A Schur complement for the quantum dimer model on a graph of eight sites and 18 bonds

The bonds ⟨ij⟩ are 1–2, 1–3, 1–4, 2–3, 2–4, 2–5, 2–6, 3–4, 3–5, 3–7, 4–6, 4–7, 5–6, 5–7, 5–8, 6–7, 6–8, 7–8. The states are the coverings of all sites by disjoint bonds. Each way of re-pairing two dimers has amplitude −t, and adds v to the energy of the covering that allows it. Enclose the lowest eigenvalue E₀ for
  (a) t = 1; v = −2
  (b) t = 1; v = 5
  (c) t = 1; v = −3
  (d) t = 3; v = −2

Bounds, including intermediate ones, are rounded outwards (lower ones down, upper ones up). Percentages come from the rounded numbers as printed.

(a) No off-diagonal element is positive, so by Perron–Frobenius some ground state is nonnegative and has every symmetry. Up to the site permutations (1 8)(2 5 3 7 4 6) and (2 3)(6 7), the amplitudes (with their weights) are ψ₁ on [1–2 3–4 5–6 7–8] (3), ψ₂ on [1–2 3–4 5–7 6–8] (6), ψ₃ on [1–2 3–5 4–6 7–8] (3), ψ₄ on [1–2 3–5 4–7 6–8] (6). The weight w counts the configurations that share an amplitude. H is symmetric for the squared norm Σ wψ², and ⟨H⟩ = Σ wψ(Hψ)/Σ wψ². On the amplitudes, H acts as
  (Hψ)₁ = −10ψ₁ − 4ψ₂ − ψ₃
  (Hψ)₂ = −2ψ₁ − 12ψ₂ − ψ₄
  (Hψ)₃ = −ψ₁ − 10ψ₃ − 4ψ₄
  (Hψ)₄ = −ψ₂ − 2ψ₃ − 6ψ₄

Single out ψ₂, which has the lowest diagonal entry. Call its index a, and write Hₐₖ for the coefficient of ψₖ in (Hψ)ₐ. The block Q of the other amplitudes has no positive off-diagonal element. So for any positive vector u, it exceeds the diagonal matrix of the ratios dₖ = (Qu)ₖ/uₖ by a sum of squares. Eliminating those amplitudes then proves H ≥ E, if E is below every dₖ and Σₖ HₐₖHₖₐ/(dₖ − E) ≤ Hₐₐ − E. With u = (4, 2, 1) the ratios are −21/2, −14, −10, and E = −14.33 passes:
  8/(−21/2 + 14.33) + 1/(−10 + 14.33) ≤ 2.3198 ≤ −12 + 14.33 = 2.33.

For an upper bound, ψ = (9, 9, 4, 2) has Hψ = (−130, −128, −57, −29) and ⟨H⟩ = (−3510 − 6912 − 684 − 348)/(243 + 486 + 48 + 24) = −3818/267 ≤ −14.2996. Second-order perturbation theory, Hₐₐ − Σₖ HₐₖHₖₐ/(Hₖₖ − Hₐₐ), gives −12 − 4 − 1/6 ≈ −16.167, provably too low.

Hence −14.33 ≤ E₀ ≤ −14.2996, a gap of 0.71% of the trial energy's depth below the best unsymmetrized configuration (at −10). Numerically (uncertified) E₀ ≈ −14.3013, so the lower bound has 94% of the slack.

(b) Now
  (Hψ)₁ = 25ψ₁ − 4ψ₂ − ψ₃
  (Hψ)₂ = −2ψ₁ + 23ψ₂ − ψ₄
  (Hψ)₃ = −ψ₁ + 25ψ₃ − 4ψ₄
  (Hψ)₄ = −ψ₂ − 2ψ₃ + 15ψ₄

Single out ψ₄. With u = (1, …, 1) the ratios are 20, 21, 24, and E = 14.05 passes:
  1/(21 − 14.05) + 8/(24 − 14.05) ≤ 0.9480 ≤ 15 − 14.05 = 0.95.

With u = (1, 1, 2) the ratios are 19, 21, 49/2, and E = 14.08 passes:
  1/(21 − 14.08) + 8/(49/2 − 14.08) ≤ 0.9123 ≤ 15 − 14.08 = 0.92.

For an upper bound, ψ = (2, 3, 8, 22) has Hψ = (30, 43, 110, 311) and ⟨H⟩ = (180 + 774 + 2640 + 41052)/(12 + 54 + 192 + 2904) = 7441/527 ≤ 14.1196. Second-order perturbation theory gives 15 − 1/8 − 4/5 = 14.075, provably too low.

Hence 14.08 ≤ E₀ ≤ 14.1196, a gap of 4.5% of the trial energy's depth below the best unsymmetrized configuration (at 15). Numerically E₀ ≈ 14.1184, so the lower bound has 97% of the slack.

(c) Now
  (Hψ)₁ = −15ψ₁ − 4ψ₂ − ψ₃
  (Hψ)₂ = −2ψ₁ − 17ψ₂ − ψ₄
  (Hψ)₃ = −ψ₁ − 15ψ₃ − 4ψ₄
  (Hψ)₄ = −ψ₂ − 2ψ₃ − 9ψ₄

Single out ψ₂. With u = (11, 5, 2) the ratios are −170/11, −94/5, −14, and E = −19.29 passes:
  8/(−170/11 + 19.29) + 1/(−14 + 19.29) ≤ 2.2749 ≤ −17 + 19.29 = 2.29.

For an upper bound, ψ = (11, 11, 4, 2) has Hψ = (−213, −211, −79, −37) and ⟨H⟩ = (−7029 − 13926 − 948 − 444)/(363 + 726 + 48 + 24) = −2483/129 ≤ −19.2480. Second-order perturbation theory gives −17 − 4 − 1/8 = −21.125, provably too low.

Hence −19.29 ≤ E₀ ≤ −19.2480, a gap of 0.99% of the trial energy's depth below the best unsymmetrized configuration (at −15). Numerically E₀ ≈ −19.2524, so the lower bound has 90% of the slack.

(d) Now
  (Hψ)₁ = −10ψ₁ − 12ψ₂ − 3ψ₃
  (Hψ)₂ = −6ψ₁ − 16ψ₂ − 3ψ₄
  (Hψ)₃ = −3ψ₁ − 10ψ₃ − 12ψ₄
  (Hψ)₄ = −3ψ₂ − 6ψ₃ − 6ψ₄

Single out ψ₂. With u = (36, 20, 13) the ratios are −35/3, −116/5, −198/13, and E = −23.31 passes:
  72/(−35/3 + 23.31) + 9/(−198/13 + 23.31) ≤ 7.2978 ≤ −16 + 23.31 = 7.31.

For an upper bound, ψ = (5, 5, 3, 2) has Hψ = (−119, −116, −69, −45) and ⟨H⟩ = (−1785 − 3480 − 621 − 540)/(75 + 150 + 27 + 24) = −1071/46 ≤ −23.2826. Second-order perturbation theory gives −16 − 12 − 9/10 = −28.9, provably too low.

Hence −23.31 ≤ E₀ ≤ −23.2826, a gap of 0.21% of the trial energy's depth below the best unsymmetrized configuration (at −10). Numerically E₀ ≈ −23.2936, so the lower bound has 60% of the slack.